Ground-state bootstrap of two coupled Kerr oscillators with two- and three-photon driving

Bosonic modes a and b have, with no cut-off on the number of quanta,
  H = a†²a² − a†a − 3(a†² + a²) + 2b†²b² + 2b†b − (b†³ + b³) + 2a†b†ab.
Bound its lowest eigenvalue E₀ on both sides.

Bounds, including derived ones, are rounded outwards (lower ones down, upper ones up). Widths and growth factors come from the printed numbers, and keep two significant digits.

H conserves 3a†a + 2b†b modulo 6. Means are taken in a ground state, averaged over all phase rotations that fix H and complex conjugation, so they are real. The equations of motion are
  [a, H] = 2a†a² + 2b†ab − 6a† − a
  [b, H] = 2a†ab + 4b†b² − 3b†² + 2b
Stationarity, ⟨[O, H]⟩ = 0, gives
  O = a²: 4⟨a†a³⟩ + 4⟨b†a²b⟩ − 12⟨a†a⟩ − 6 = 0
  O = b³: 6⟨a†ab³⟩ + 12⟨b†b⁴⟩ − 9⟨b†²b²⟩ + 18⟨b³⟩ − 18⟨b†b⟩ − 6 = 0
No operator lowers the ground energy, so ⟨O†[H, O]⟩ ≥ 0:
  O = a: −2⟨a†²a²⟩ − 2⟨a†b†ab⟩ + 6⟨a²⟩ + ⟨a†a⟩ ≥ 0
  O = a†: 2⟨a†²a²⟩ + 2⟨a†b†ab⟩ − 6⟨a²⟩ + 3⟨a†a⟩ + 2⟨b†b⟩ − 1 ≥ 0
  O = b: −2⟨a†b†ab⟩ − 4⟨b†²b²⟩ + 3⟨b³⟩ − 2⟨b†b⟩ ≥ 0
  O = b†: 2⟨a†b†ab⟩ + 4⟨b†²b²⟩ − 3⟨b³⟩ + 2⟨a†a⟩ + 10⟨b†b⟩ + 2 ≥ 0
  O = a†a: 12⟨a²⟩ ≥ 0
  O = a†b: −2⟨a†b†²ab²⟩ + 3⟨a†ab³⟩ − 6⟨b†a²b⟩ − 3⟨a†b†ab⟩ − 2⟨b†²b²⟩ + 3⟨b³⟩ − 3⟨b†b⟩ ≥ 0

For a short certificate, H equals −12.59 + Σ v†Gv, where the positive pivots of G's Gaussian elimination show that it is a sum of squares:
  v = (a², b†b, a†a, a†², 1), G = [0.79156, 0.74, 0.07073, 0, −3.013; 0.74, 0.7745, 0.17875, −0.0459, −3.063405; 0.07073, 0.17875, 0.1795, −0.07073, −0.64763; 0, −0.0459, −0.07073, 0.02894, 0.15446; −3.013, −3.063405, −0.64763, 0.15446, 12.30415], pivots ≈ 0.79, 0.083, 0.020, 5.1×10⁻⁵, 0.0085
    v†Gv = a†²a² + 0.6941(a†²b†b + b†a²b) + 0.3575a†b†ab + 0.7745b†²b² − 3(a†² + a²) − a†a − 5.35231b†b + 12.36203
  v = (b², b†), G = [1.14358, −0.2691; −0.2691, 0.06413], pivots ≈ 1.1, 8.1×10⁻⁴
    v†Gv = 1.14358b†²b² − 0.2691(b†³ + b³) + 0.06413b†b + 0.06413
  v = (b†², b), G = [0.08192, −0.7309; −0.7309, 6.552], pivots ≈ 0.082, 0.031
    v†Gv = 0.08192b†²b² − 0.7309(b†³ + b³) + 6.87968b†b + 0.16384
  v = (ab, a†b), G = [1.234, −0.6941; −0.6941, 0.4085], pivots ≈ 1.2, 0.018
    v†Gv = −0.6941(a†²b†b + b†a²b) + 1.6425a†b†ab + 0.4085b†b
So E₀ ≥ −12.59.

By themselves, squares O†O with O above degree 2 add nothing, since their leading terms can't cancel. They count in the rows that impose both ⟨O†O⟩ ≥ 0 and ⟨O†[H, O]⟩ ≥ 0. The table has the least and greatest ⟨H⟩ that the constraints allow, for all O up to a degree, from exactly checked semidefinite duals. The width between them is relative to 0.192, the best upper bound's gain over the best coherent state, whose energy is about −12.25.

constraints | free moments | lower | upper | width | seconds
squares only | 10 | −12.578 | none | — | 0.05
both, degree 2 | 15 | −12.578 | −5.412 | 37 | 0.1
both, degree 3 | 31 | −12.507 | −12.358 | 0.78 | 0.2
both, degree 4 | 56 | −12.44265 | −12.4386 | 0.021 | 0.8
both, degree 5 | 88 | −12.442474680 | −12.4399 | 0.013 | 5
both, degree 6 | 129 | −12.442474662 | −12.4424711 | 1.9×10⁻⁵ | 30

A trial state with 30 oscillator states a mode gives E₀ ≤ −12.442474661. With constraints left out at degree 5, each bound's distance from the opposite end of the best interval, [−12.442474662, −12.442474661], grows by the factor in brackets:

restriction | lower | upper
O above degree 2 only annihilates | −12.459 (×8.7×10⁵) | −12.339 (×40)
O above degree 2 has at most one creation operator | −12.44301 (×28000) | −12.4393 (×1.2)
⟨O†[H, O]⟩ ≥ 0 only to degree 4, stationarity kept | −12.44247498 (×17) | −12.4398 (×1.0)
⟨O†O⟩ only to degree 4 | −12.44247533 (×35) | −12.4399 (×1.0)

With ⟨H⟩ at most the trial state's energy, the constraints bound other means, beside uncertified values.

mean of | certified at degree 5 | an optimum with squares only
a†a | [3.52520, 3.52521] | 3.58
b†b | [0.01493, 0.01494] | 0.027
a†²a² | [12.13293, 12.13294] | 12.06
a†² + a² | [6.96011, 6.96012] | 6.92
a†b†ab | [0.04137, 0.04138] | 0.012

The best coherent state, rounded to a = 1.9 and b = 0, gives E₀ ≤ −12.237. The ratio ⟨a†²a²⟩/⟨a†a⟩² is in [0.9763, 0.9764], so the number distribution is narrower than Poisson's. The covariance of a†a and b†b is negative, in [−0.01130, −0.01125].